Smearing bounds for a quantum plasma of four species

Point charges Z fill space on a rigid background of charge density −3/(4πr_s³), with Coulomb forces, in Hartree units. We bound the ground-state energy per particle, ε, at r_s = 0.04, 0.1, 1 and 8.

Species | Fixed share | Z | Mass | Statistics
A | 0.1 | 2 | 1 | Fermi, two flavours
B | 0.3 | 3 | 3 | Fermi, one flavour
C | 0.2 | 4 | 4 | Fermi, two flavours
D | 0.4 | 5 | 8 | Bose

Bounds are rounded outwards (lower ones down, upper ones up) unless marked ≈, and each species' trial energy is rounded up. Gaps come from the printed numbers.

Following Lieb and Narnhofer, smear each charge over a radius R, with a share Q(y) of it within yR. By Newton's theorem that lowers the repulsion, and with the self-energies Z²α/R added the electrostatic energy is positive. Here α = (1 + ∫₀¹Q²/y² dy)/2. The background costs ZβR²/(2r_s³) more, with β = ∫₀¹y² dQ. The best R = r_s∛(Zα/β) bounds the potential energy by −cZ^(5/3)/r_s, where c = (3/2)∛(α²β).

(a) The density ∝ (1 + 4y²)(1 − y) has Q = (20/13)y³ − (15/13)y⁴ + (48/13)y⁵ − (40/13)y⁶, so Q²/y² = (400/169)y⁴ − (600/169)y⁵ + (165/13)y⁶ − (3040/169)y⁷ + (3504/169)y⁸ − (3840/169)y⁹ + (1600/169)y¹⁰. Then 2α = 1 + 80/169 − 100/169 + 165/91 − 380/169 + 1168/507 − 384/169 + 1600/1859 = 52256/39039, and β = 12/13 − 10/13 + 240/91 − 30/13 = 44/91. So ∛(α/β) = 1.114 and c ≤ 0.9009.

(b) The density ∝ (1 + 5y)(1 − y²) has Q = (20/33)y³ + (25/11)y⁴ − (4/11)y⁵ − (50/33)y⁶, so Q²/y² = (400/1089)y⁴ + (1000/363)y⁵ + (1715/363)y⁶ − (3800/1089)y⁷ − (2452/363)y⁸ + (400/363)y⁹ + (2500/1089)y¹⁰. Then 2α = 1 + 80/1089 + 500/1089 + 245/363 − 475/1089 − 2452/3267 + 40/363 + 2500/11979 = 48145/35937, and β = 4/11 + 50/33 − 20/77 − 25/22 = 223/462. So ∛(α/β) = 1.115 and c ≤ 0.9009.

(c) The density ∝ y(1 + 3y²) has Q = (1/3)y⁴ + (2/3)y⁶, so Q²/y² = (1/9)y⁶ + (4/9)y⁸ + (4/9)y¹⁰. Then 2α = 1 + 1/63 + 4/81 + 4/99 = 6896/6237, and β = 2/9 + 1/2 = 13/18. So ∛(α/β) = 0.9148 and c ≤ 0.9066.

The uniform ball has α = β = 3/5 and c = 9/10, the best of these. Here ⟨Z^(5/3)⟩ = 0.1 × 3.17480 + 0.3 × 6.24025 + 0.2 × 10.0794 + 0.4 × 14.6201 = 10.0535, which one radius for all would raise to ∛(⟨Z²⟩²⟨Z⟩) = ∛(16.3² × 3.9) = 10.1192. Ideal Fermi seas bound the kinetic energy by (0.1 × 0.0960800 + 0.3 × 0.105750 + 0.2 × 0.0381294)/r_s² ≈ 0.0489589/r_s². From above, fermions take the best of a Fermi sea, a polarized one and a polarized determinant of Gaussians on a bcc lattice while bosons take a Bogoliubov state or a bcc crystal of Gaussians. The species are either mixed but independent, or apart in neutral domains, and the table has each one's energy per particle.

r_s | 0.04 | 0.1 | 1 | 8
ε ≥, uniform balls of one radius | −197.1 | −86.18 | −9.059 | −1.138
ε ≥, (a) | −195.9 | −85.68 | −9.009 | −1.132
ε ≥, (b) | −195.9 | −85.68 | −9.009 | −1.132
ε ≥, (c) | −197.3 | −86.25 | −9.066 | −1.139
ε ≥, uniform balls with R ∝ ∛Z | −195.7 | −85.59 | −9.000 | −1.131
A mixed | 46.6 (sea) | 4.21 (sea) | −0.578 (crystal) | −0.110 (crystal)
B mixed | 10.9 (sea) | −11.52 (sea) | −2.708 (crystal) | −0.396 (crystal)
C mixed | −47.9 (polarized) | −31.87 (crystal) | −4.645 (crystal) | −0.635 (crystal)
D mixed | −156.1 (crystal) | −77.99 (crystal) | −9.632 (crystal) | −1.271 (crystal)
ε ≤, mixed | −64.0 | −40.60 | −5.652 | −0.765
A apart | 398.7 (sea) | 55.07 (sea) | −0.758 (sea) | −0.261 (crystal)
B apart | 85.7 (sea) | −7.91 (sea) | −4.089 (crystal) | −0.632 (crystal)
C apart | −46.9 (sea) | −43.26 (crystal) | −7.527 (crystal) | −1.062 (crystal)
D apart | −179.3 (crystal) | −93.48 (crystal) | −11.912 (crystal) | −1.584 (crystal)
ε ≤, apart | −15.5 | −42.91 | −7.572 | −1.061
best gap/(0.9⟨Z^(5/3)⟩/r_s) | 58% | 47% | 16% | 6.2%